Casimir bounds for spins 1/2 and 1 on a heptagonal bipyramid

Sites 1…7 have spin s = 1; sites 8, 9 have spin s = 1/2. H = Σ J Sᵢ·Sⱼ over 21 bonds:
J = 2 on 1–2, 1–7, 2–3, 3–4, 4–5, 5–6, 6–7
J = 1 on 1–8, 1–9, 2–8, 2–9, 3–8, 3–9, 4–8, 4–9, 5–8, 5–9, 6–8, 6–9, 7–8, 7–9
Bound E₀, the lowest of its 8748 energies, by splitting H into solvable pieces.

Bounds are rounded outwards (lower ones down, upper ones up). Gaps, the slack and its shares come from the printed numbers.

If H is a sum of pieces, E₀ is at least the sum of their lowest eigenvalues. S(A) sums the spins on the sites A, so S(A)² = Σ s(s+1) + 2Σ Sᵢ·Sⱼ. Two such spins of sizes a and b, coupled to c (written a ⊗ b → c), have S(A)·S(B) = [c(c+1) − a(a+1) − b(b+1)]/2. Images are under the 28 symmetries generated by (2 7)(3 6)(4 5), (8 9) and (1 2 3 4 5 6 7).

Minimizing each bond, E₀ ≥ −7×2×1×(1 + 1) − 14×(1/2)×(1 + 1) = −42. That would need S₈·S(1…7) = −7×1 = −7, below its minimum −4.

A star is a site with some of its neighbours. A linear program shares the couplings among stars:
  S₁·S(2,7,8,9) ≥ −1×(3 + 1) = −4 [7 images]
Pairs in several pieces get their full J: 2×1 = 2 on 1–2 (and pairs equivalent by symmetry). So E₀ ≥ −7×4 = −28. No weights do better: ⟨Sᵢ·Sⱼ⟩ = −1.5 on 1–2, 1–7, 2–3, 3–4, 4–5, 5–6, 6–7; −0.5 on 1–8, 1–9, 2–8, 2–9, 3–8, 3–9, 4–8, 4–9, 5–8, 5–9, 6–8, 6–9, 7–8, 7–9 obeys all such inequalities at this energy. But it makes S(1,2,8)² = 4.75 + 2×(−1.5 − 2×0.5) = −0.25, below its minimum 0.75.

Adding triangles:
  0.5 S₁·S(2,7) ≥ −0.5×1×(2 + 1) = −1.5; likewise S₂·S(1,3), S₃·S(2,4), S₄·S(3,5), S₅·S(4,6), S₆·S(5,7) and S₇·S(1,6)
  0.25 S(1,2,8)² ≥ 0.25×(1/2)×(3/2) = 0.1875 [14 images]
Pairs in several pieces get their full J: 4×0.5 = 2 on 1–2; 2×0.5 = 1 on 1–8 (and pairs equivalent by symmetry). Subtract the squares' s(s+1) terms, 7×2 + 3.5×0.75 = 16.625. So E₀ ≥ −7×1.5 + 14×0.1875 − 16.625 = −24.5. Bicliques such as S(8,9)·S(1…7) gain nothing.

S(A)², S(B)² and S(A)·S(B) commute, so mixed pieces are solvable too, bonded or not:
  (23/48) S₈·S(1…7) + (3/16) S(1…7)² is least at 1/2 ⊗ 1 → 1/2: (23/48)×(−1) + (3/16)×2 = −5/48 [2 images]
  −(5/16) S₁·S(3,4,5,6,8) + (5/48) S(3,4,5,6,8)² is least at 1 ⊗ 3/2 → 5/2: −(5/16)×(3/2) + (5/48)×(15/4) = −5/64 [14 images]
  −(1/6) S₁·S(3,6) + (1/24) S(3,6)² is least at 1 ⊗ 2 → 3: −(1/6)×2 + (1/24)×6 = −1/12 [7 images]
Pairs in several pieces get their full J: 2×3/8 + 6×5/24 = 2 on 1–2; 2×3/8 + 4×5/24 − 2×1/6 − 4×5/16 = 0 on 1–3; 2×3/8 + 2×5/24 + 1/12 − 4×5/16 = 0 on 1–4; 23/48 + 4×5/24 − 5/16 = 1 on 1–8 (and pairs equivalent by symmetry). Subtract the squares' s(s+1) terms, (35/24)×(3/4) + (217/24)×2 = 1841/96. So E₀ ≥ −2×5/48 − 14×5/64 − 7×1/12 − 1841/96 = −337/16.

Any state's mean energy bounds E₀ from above. A collinear state with 2, 3, 5, 7 down frustrates 1–8, 1–9, 2–3, 4–8, 4–9, 6–8, 6–9 and gives −6×2 − 8×0.5 + 6×0.5 + 2 = −11. In a coupled state Sᵢ acts as gᵢS(A) (projection theorem), with g = 1 at first. Joining A to B adds the energy K times the product S(A)·S(B), where K = Σ J gᵢgⱼ over the bonds between them:
  Align S(1,9) to 3/2: g = 1/3 for s = 1/2 and 2/3 for s = 1, inner bonds 1×0.5 = 0.5.
  Align S(4,8) to 3/2: g = 1/3 for s = 1/2 and 2/3 for s = 1, inner bonds 1×0.5 = 0.5.
  S₃ with S(4,8), 1 ⊗ 3/2 → 1/2: product (0.75 − 2 − 3.75)/2 = −2.5, K = 2×(2/3) + 1×(1/3) = 5/3, energy −25/6; g scales by (2 − 2.5)/0.75 = −2/3 and 5/3.
  S(3,4,8) with S₅, 1/2 ⊗ 1 → 1/2: product (0.75 − 0.75 − 2)/2 = −1, K = 2×(10/9) + 1×(5/9) = 25/9, energy −25/9; g scales by (0.75 − 1)/0.75 = −1/3 and 4/3.
  S(3,4,5,8) with S₆, 1/2 ⊗ 1 → 1/2: product (0.75 − 0.75 − 2)/2 = −1, K = 2×(4/3) + 1×(−5/27) = 67/27, energy −67/27; g scales by (0.75 − 1)/0.75 = −1/3 and 4/3.
  S(3,4,5,6,8) with S₇, 1/2 ⊗ 1 → 1/2: product (0.75 − 0.75 − 2)/2 = −1, K = 2×(4/3) + 1×(5/81) = 221/81, energy −221/81; g scales by (0.75 − 1)/0.75 = −1/3 and 4/3.
  S₂ with S(3…8), 1 ⊗ 1/2 → 3/2: product (3.75 − 2 − 0.75)/2 = 0.5, K = 2×(2/81) + 1×(−5/243) = 7/243, energy 7/486; g scales by (2 + 0.5)/3.75 = 2/3 and 1/3.
  S(1,9) with S(2…8), 3/2 ⊗ 3/2 → 0: product (0 − 3.75 − 3.75)/2 = −3.75, K = 3964/2187, energy −4955/729.
So E₀ ≤ 2×0.5 − 25/6 − 25/9 − 67/27 − 221/81 + 7/486 − 4955/729 < −17.936, with S = 0.

method | certified E₀ | relative gap to −19.430
21 bonds | ≥ −42.000 | 116%
+ 317 stars | ≥ −28.000 | 44%
+ 14 triangles | ≥ −24.500 | 26%
+ 141 bicliques | ≥ −24.500 | 26%
23 pieces as above | ≥ −21.063 | 8.4%
SDP, ⟨O†O⟩ ≥ 0 for O linear in the spins (5 moments, <0.1 s) | ≥ −26.609 | 37%
SDP, O quadratic (48 moments, <0.1 s) | ≥ −20.233 | 4.1%
collinear | ≤ −11.000 | 43%
coupled | ≤ −17.936 | 7.7%
diagonalization (blocks ≤ 385, <0.1 s) | −19.431 to −19.430 | 0

Uncertified ⟨Sᵢ·Sⱼ⟩, averaged over images, in one of the degenerate ground states (coupled state in brackets): −1.245 (−1.173) on 1–2, −0.143 (−0.108) on 1–8. The last split's slack, −19.43 + 21.0625 = 1.6325, divides among its pieces by how far their means in that state (from unrounded correlations) exceed their minima:
piece | mean | minimum | share with images
−0.3125 S₁·S(3,4,5,6,8) + (5/48) S(3,4,5,6,8)² | 0.0156 | −5/64 | 80%
−(1/6) S₁·S(3,6) + (1/24) S(3,6)² | −0.038 | −1/12 | 19%
(23/48) S₈·S(1…7) + 0.1875 S(1…7)² | −5/48 | −5/48 | 0%
Rounding makes the shares total 99%.

Diagonalization finds S = 0 for the ground state. It puts other total spins, led by 1, above −19.145, so at least 0.285 higher.